19 + 3 + 4 unequal charges on the sphere S³ with the Yukawa repulsion exp(−2r)/r

26 classical particles lie on the unit sphere in ℝ⁴: 19 of kind A with charge q = 1, 3 of kind B with charge q = 3 and 4 of kind C with charge q = 6. A pair at chord distance r has the energy qq′ times exp(−2r)/r. Enclose the lowest total energy E₀.

Bounds are rounded outwards (lower ones down, upper ones up). Unless stated otherwise, gaps come from the printed bounds.

Write exp(−2r)/r as f(t), with t = x·y = 1 − r²/2. The zonal polynomials of S³ are P₁ = t, P₂ = (4t² − 1)/3, P₃ = 2t³ − t, P₄ = (16t⁴ − 12t² + 1)/5, … By the addition theorem, Σ_ij z_i z_j P_k(t_ij) ≥ 0 for any weights z.

First take z = q. Then any h = Σ c_k P_k ≤ f with c₁, c₂, … ≥ 0 gives E₀ ≥ [2704c₀ − 190h(1)]/2, as Σq = 52 and Σq² = 190. That is the Delsarte–Yudin problem for M = 1352/95 ≈ 14.232 equal particles. If their low multipoles vanished, a particle's partners would have Σ t^j = M⟨t^j⟩ − 1, with the uniform average ⟨t^j⟩, that is −1, 2.5579, −1, 0.7789, −1, … The best h of degree m touches f at the nodes t of their Gauss or Radau rule, with weights w, and proves 95 Σ w f. The table uses the unrounded t and w.
m | t (w) | f(t) | lower bound
1 | −0.076 (13.23) | 0.03628 | 45.6
2 | −1 (2.38), 0.127 (10.85) | 0.009158, 0.05390 | 57.6
3 | −0.604 (5.31), 0.279 (7.92) | 0.01552, 0.07547 | 64.60
4 | −1 (0.08), −0.591 (5.3), 0.282 (7.85) | 0.009158, 0.01583, 0.07598 | 64.69

A single h touches f at the same t for all pairs, whatever their charges. Instead give pairs of the kinds a and b their own h_ab = c_ab + Σ G_k[a, b] P_k ≤ f. If the matrices G_k are positive semidefinite, each multipole term T_k = ½ Σ_ij q_i q_j G_k[a_i, a_j] P_k(t_ij) is nonnegative, and E is a constant plus Σ_pairs qq′(f − h_ab) + Σ T_k. A certificate of degree 3, checked in interval arithmetic, is
h_AA = 0.0765 + 0.1705 P₁ + 0.1525 P₂ + 0.1068 P₃
h_AB = 0.07566 + 0.1504 P₁ + 0.1254 P₂ + 0.0693 P₃
h_AC = 0.07171 + 0.1293 P₁ + 0.0968 P₂ + 0.0432 P₃
h_BB = 0.0725 + 0.1329 P₁ + 0.1033 P₂ + 0.0451 P₃
h_BC = 0.06756 + 0.1142 P₁ + 0.0797 P₂ + 0.028 P₃
h_CC = 0.06229 + 0.0982 P₁ + 0.0616 P₂ + 0.0175 P₃
The G_k pass an exact positivity test, with determinants 2.2×10⁻⁹, 2.8×10⁻⁹, 2.6×10⁻¹⁰. The constant is qq′c_ab for each pair, less ½q² Σ_k G_k[a, a] for each particle:
E₀ ≥ 171 × 0.0765 + 171 × 0.07566 + 456 × 0.07171 + 27 × 0.0725 + 216 × 0.06756 + 216 × 0.06229 − 9.5 × 0.4298 − 13.5 × 0.2813 − 72 × 0.1773 = 68.07797.

Semidefinite programs give the best certificates. The middle columns are the dual optimum's nearest shell with at least 0.05 partners, as t (partners), and are uncertified.
degree | A around A | A around B | A around C | B around B | B around C | C around C | lower bound | seconds
1 | 0.025 (18) | −0.014 (19) | −0.071 (19) | −0.055 (2) | −0.113 (3) | −0.173 (3) | 46.0 | 0.1
2 | 0.282 (15.07) | 0.22 (16.81) | 0.133 (14.12) | 0.155 (1) | 0.062 (2.53) | −0.038 (2.93) | 58.8 | 0.2
3 | 0.525 (9.48) | 0.425 (8.47) | 0.281 (12.05) | 0.318 (2) | 0.17 (2) | 0.015 (2.09) | 68.12 | 0.2
4 | 0.606 (7.31) | 0.472 (7.71) | 0.303 (11.49) | 0.333 (1.64) | 0.173 (2.01) | 0.006 (2.18) | 70.19 | 0.3
6 | 0.652 (5.17) | 0.495 (8.23) | 0.372 (9.6) | 0.317 (1.55) | 0.187 (1.58) | 0.048 (2.18) | 71.683 | 0.4
10 | 0.653 (4.8) | 0.511 (7.35) | 0.37 (10.57) | 0.344 (1.35) | 0.201 (1.66) | 0.048 (1.62) | 71.776 | 0.7
18 | 0.653 (4.8) | 0.511 (7.35) | 0.37 (10.57) | 0.344 (1.33) | 0.2 (1.68) | 0.048 (1.6) | 71.776 | 1.7

The best of 800 numerical descents has its nearest pairs in these ranges (up to four in a row).
pairs | t (partners) | energy of all such pairs
A around A | 0.73 to 0.5 (5.89), 0.41 (0.11), 0.34 to −0.19 (7.79), −0.29 to −0.71 (3.79) | 16.7525
A around B | 0.57 to 0.42 (5), 0.24 (0.33), 0.05 to −0.09 (2), −0.17 to −0.8 (11) | 9.4341
A around C | 0.46 to 0.3 (8.25), 0.21 to 0.18 (0.5), −0.11 to −0.67 (8.25), −0.76 to −0.85 (2) | 25.2168
B around B | 0.33 (0.67), 0.26 (0.67), −0.37 (0.67) | 1.6050
B around C | 0.25 to 0.13 (2.5), −0.67 (0.25), −0.75 (0.25) | 11.8059
C around C | 0.13 to 0.1 (1.5), −0.56 (0.5), −0.63 (0.5), −0.69 (0.5) | 7.2820
So 71.776 ≤ E₀ ≤ 72.097. Relative to the upper bound, the gap is 10% with a single h of degree 4, and with matrices 36% at degree 1, 18% at 2, 5.5% at 3, 2.6% at 4, 0.57% at 6, 0.45% at 10 and 0.45% at 18.

From unrounded values, the last gap comes from f − h on AA pairs (16%), f − h on AC pairs (15%), T₇ (13%), f − h on AB pairs (11%) and other terms, each no larger (45% in all). In the degree-18 certificate, the top eigenvectors of G₁, G₂, …, times the charges, weight a C 4.16, 3.17, 1.95, 0.62, −0.65, −1.69, −2.29 times as much as an A, against the charge ratio 6.